Temple's bound for H₇⁶⁺ as a piece of the triangular lattice

Nuclei 1–7, each of charge 1, are fixed in the xy plane at (0,0), (0,2), (1,1), (2,0), (2,2), (3,1) and (5,1), with x in units of 1.25 and y in units of 1.25√3. An electron in ℝ³, at distances r₁, …, r₇ from them, has H = −½Δ − 1/r₁ − … − 1/r₇ in atomic units. We enclose its ground energy E from a trial function's mean ⟨H⟩ and variance σ².

Bounds are rounded outwards (lower ones down, upper ones up), and gaps come from the printed numbers. Each basis's ⟨H⟩ and Eckart's numerator are rounded up, and ρ and Eckart's denominator down.

The point group C₂v makes the sites within {1,2} and {4,5} equivalent. The distances, which the sums use unrounded, are
site | to 1 | to 2 | to 3 | to 4 | to 5 | to 6 | to 7 | others' charge/distance, summed | ⟨H⟩ in its 1s orbital
1 | 0 | 4.33 | 2.5 | 2.5 | 5 | 4.33 | 6.61 | 1.61 | −2.09
3 | 2.5 | 2.5 | 0 | 2.5 | 2.5 | 2.5 | 5 | 2.20 | −2.65
4 | 2.5 | 5 | 2.5 | 0 | 4.33 | 2.5 | 4.33 | 1.86 | −2.33
6 | 4.33 | 4.33 | 2.5 | 2.5 | 2.5 | 0 | 2.5 | 2.06 | −2.52
7 | 6.61 | 6.61 | 5 | 4.33 | 4.33 | 2.5 | 0 | 1.36 | −1.85

The ground state has no node, so the group leaves it unchanged, and all trial functions below are invariant too. If ρ is at most the next level of that symmetry, then ⟨(H−E)(H−ρ)⟩ ≥ 0, so E ≥ ⟨H⟩ − σ²/(ρ − ⟨H⟩) once ⟨H⟩ < ρ. Birman–Schwinger with N Sturmian shells on each of the 7 sites and a bounded tail certifies these floors under the first three such levels:
N | lowest | second | third | time
2 | −4.54 | −4.51 | −4.50 | 30 ms
4 | −2.98 | −2.71 | −2.56 | 30 ms
6 | −2.84 | −2.47 | −2.19 | 90 ms
8 | −2.81 | −2.43 | −2.11 | 0.2 s
12 | −2.800 | −2.408 | −2.085 | 3.4 s
So take ρ = −2.41.

As a first trial function u, add up
−e^(−0.12rᵢ²) + 2e^(−rᵢ²) for i = 1,2;
3e^(−0.12r₃²) + 10e^(−r₃²);
4e^(−rᵢ²) for i = 4,5;
e^(−0.12r₆²) + 6e^(−r₆²);
e^(−r₇²).
With T = −½Δ and V = T − H, normalized u has ⟨T⟩ = 0.539, ⟨V⟩ = 3.221, ‖Tu‖² = 1.058, 2⟨Tu,Vu⟩ = 4.709 and ⟨V²⟩ = 11.460. So ⟨H⟩ is in [−2.682, −2.681] and σ² = ‖Hu‖² − ⟨H⟩² ≈ 1.058 − 4.709 + 11.460 − 7.192, from unrounded integrals, is at most 0.618, which gives E ≥ −2.682 − 0.618/0.271 ≥ −4.97.

Now give each site Gaussians with exponents 0.025×2.5ʲ, j = 0–31 for s, 1–10 for p, 1–6 for d and 2–4 for f, and keep their combinations of that symmetry; the interval integrals take 21 s. Temple uses the Ritz vector, and Lehmann's bound is Temple's maximized over the basis, which grows in j or in angular momentum, whichever gives the smaller σ². The split is the percentage of σ² within 0.12 of a site, from 0.12 to 1.2, and beyond 1.2 (uncertified).
basis | size | ⟨H⟩ | σ² ≤ | split | Temple | Lehmann | its gap/(−E)
s, j≤3 | 20 | −2.724 | 0.398 | 37/52/11 | −4.00 | −3.91 | 42%
s, j≤6 | 35 | −2.772 | 0.268 | 75/18/7 | −3.52 | −3.41 | 23%
s, j≤10 | 55 | −2.774 | 0.0886 | 52/25/23 | −3.02 | −2.99 | 7.7%
sp, j≤10 | 125 | −2.794 | 0.0476 | 89/7/4 | −2.92 | −2.92 | 4.5%
sp, j≤15 | 150 | −2.7946 | 0.00988 | 48/31/21 | −2.821 | −2.818 | 0.84%
spd, j≤15 | 222 | −2.7958 | 0.00491 | 93/5/2 | −2.809 | −2.808 | 0.44%
spd, j≤20 | 247 | −2.79583 | 0.000838 | 59/27/14 | −2.7981 | −2.7976 | 0.063%
spd, j≤25 | 272 | −2.795836 | 0.000451 | 24/50/26 | −2.79701 | −2.79655 | 0.026%
spdf, j≤25 | 314 | −2.795860 | 0.000155 | 47/33/20 | −2.79627 | −2.79611 | 0.0089%
spdf, j≤31 | 344 | −2.795860 | 0.000112 | 26/46/28 | −2.79616 | −2.79600 | 0.0050%
In the last row Temple's bound is 0.000112/0.386 ≈ 0.00029 under ⟨H⟩, and beats the Sturmian floor −2.800.

Raising the top exponent from 23283 to 2.3×10⁶ divides σ² by 5.9 and lifts Temple's bound by 0.011, while the unrounded ⟨H⟩ moves by 8×10⁻⁹. A missing cusp costs variance in proportion to (charge × ψ)² at the site. The best ψ has |ψ| = 0.079 at {1,2}, |ψ| = 0.46 at {3}, |ψ| = 0.18 at {4,5}, |ψ| = 0.30 at {6} and |ψ| = 0.021 at {7}, which, counting every site, predicts shares of 3%, 56%, 17%, 24% and <1%; within 0.12 of the sites, the row spd, j≤15 has 3%, 56%, 18%, 23% and <1%.

Leaving out some of the 344 functions moves the two unrounded bounds as follows:
left out | ⟨H⟩ rises by | Lehmann falls by
j>10 | 6.6×10⁻⁶ | 0.10
exponents up to 0.0625 | 2.5×10⁻⁷ | 5.2×10⁻⁶
p | 0.00073 | 0.012
d | 0.00098 | 0.0085
f | 2.4×10⁻⁵ | 0.00044
those on {1,2} | 0.0018 | 0.0026
those on {3} | 0.031 | 0.026
those on {4,5} | 0.0094 | 0.051
those on {6} | 0.012 | 0.0063
those on {7} | 5.9×10⁻⁵ | 0.00025

The second level's floor from N = 2, −4.51, is under E itself and can't serve as ρ. With ρ = −2.71 from N = 4, Temple's last gap would be 0.0013 in place of 0.00029. Lehmann's method with two levels under ρ = −2.09 gives E ≥ −2.79594. Its floor for the second level of this symmetry, with the second Ritz value, puts that level in [−2.401933, −2.401844], which is [0.39392, 0.39410] above E. By Eckart's inequality, at most (⟨H⟩ − E)/(ρ − E) ≤ 8.0×10⁻⁵/0.385 ≤ 0.00021 of the last Ritz vector's squared norm lies outside the true state. Altogether −2.79594 ≤ E ≤ −2.79586.